Barta bounds for the 3dδ level of AlH¹³⁺ at R = 0.3

An electron in ℝ³ has H = −½Δ − 13/r_A − 1/r_B in atomic units, with A and B fixed 0.3 apart. With ξ = (r_A+r_B)/0.3 and η = (r_B−r_A)/0.3, 3dδ is ρ²e^(2iφ)f(ξ)g(η), in cylindrical ρ and φ, where f has no node and g has no node. We enclose its energy E without any integral.

Bounds are rounded outwards (lower ones down, upper ones up). Gaps come from the printed bounds.

The atomic ψ = ρ²e^(2iφ)exp(−(13/3)r_A) has Hψ/ψ = −169/18 − 1/r_B, which has no floor. With both cusps, ρ²e^(2iφ)exp(−(13/3)r_A − (1/3)r_B) has Hψ/ψ = −85/9 − (13/9)cos θ, where AB subtends θ at the electron, so −98/9 ≤ E ≤ −8.

For E = −(200/9)p², 2r_Ar_B(H−E) acts on fg as the sum of
X = −(ξ²−1)∂² − 6ξ∂ + p²(ξ²−1) − 4.2ξ and Y = −(1−η²)∂² + 6η∂ + p²(1−η²) − 3.6η.
X's lowest eigenvalue α and Y's lowest β grow with p and cancel at 3dδ, so α + β ≥ 0 at some p proves E ≥ −(200/9)p². By Barta's inequality they lie within the ranges of Xf/f and Yg/g for positive trial functions.

From below, take p = 0.702, t = (ξ−1)/(ξ+1) in [0,1), and f = e^(−0.702ξ). Then Xf/f has the term (1.404×3 − 4.2)ξ ≥ 0.012, and the rest is 0, which runs from 0.0000 at t = 0 to 0.0000 at 1. Adding the ξ term's 0.012, α ≥ 0.012.
Put g = exp(∫v dη) with v = 0.6. Then Yg/g = 0.4928 − 3.6η − 0.4928η² − (1−η²)(0.36) + 6η(0.6)
= 0.1328 − 0.1328η²,
whose turning and end values are 0.0000 at η = −1, 0.1328 at 0 and 0.0000 at 1. So β ≥ 0.000, α + β ≥ 0.012, and E ≥ −(200/9)(0.702)² ≥ −10.96. Here and below, coefficients are shown rounded, but each step and value uses the exact ones.

From above, take p = 0.693, and f = (ξ+1)^(0.03) e^(−0.693ξ). Then Xf/f has the term (1.386×3.03 − 4.2)ξ ≤ −0.00042, and the rest is −0.1316 − 0.0609t, which runs from −0.1316 at t = 0 to −0.1925 at 1. Adding the ξ term's −0.00042, α ≤ −0.132.
Put g = exp(∫v dη) with v = 0.6. Then Yg/g = 0.4802 − 3.6η − 0.4802η² − (1−η²)(0.36) + 6η(0.6)
= 0.1202 − 0.1202η²,
whose turning and end values are 0.0000 at η = −1, 0.1202 at 0 and 0.0000 at 1. So β ≤ 0.121, α + β ≤ −0.011, and E ≤ −(200/9)(0.693)² ≤ −10.672.

At p = 0.702, β's floor 0.000 becomes −3.60 without the coefficient 0.6.

Tuning p and the polynomials in the two exponents, of the listed degrees in t and η, gives these bounds on E. It starts from a fit to the finite-difference results below. The slack is how far the floors lie under α and β at the true p.
degrees | lower | upper | gap/(−E) | slack under α, β | time
0, 0 | −19.3 | −6.4 | 120% | 0.02, 4 | 8 ms
0, 1 | −10.89 | −10.69 | 1.9% | 0.02, 0.1 | 60 ms
1, 2 | −10.7574 | −10.7493 | 0.075% | 0.0001, 0.003 | 0.1 s
1, 3 | −10.7542 | −10.7516 | 0.024% | 0.0001, 0.0002 | 0.1 s
2, 4 | −10.753670 | −10.753653 | 0.00016% | <10⁻⁶, 6×10⁻⁶ | 0.1 s

Finite differences, uncertified, give E ≈ −10.7537 and α = −β ≈ −0.1038.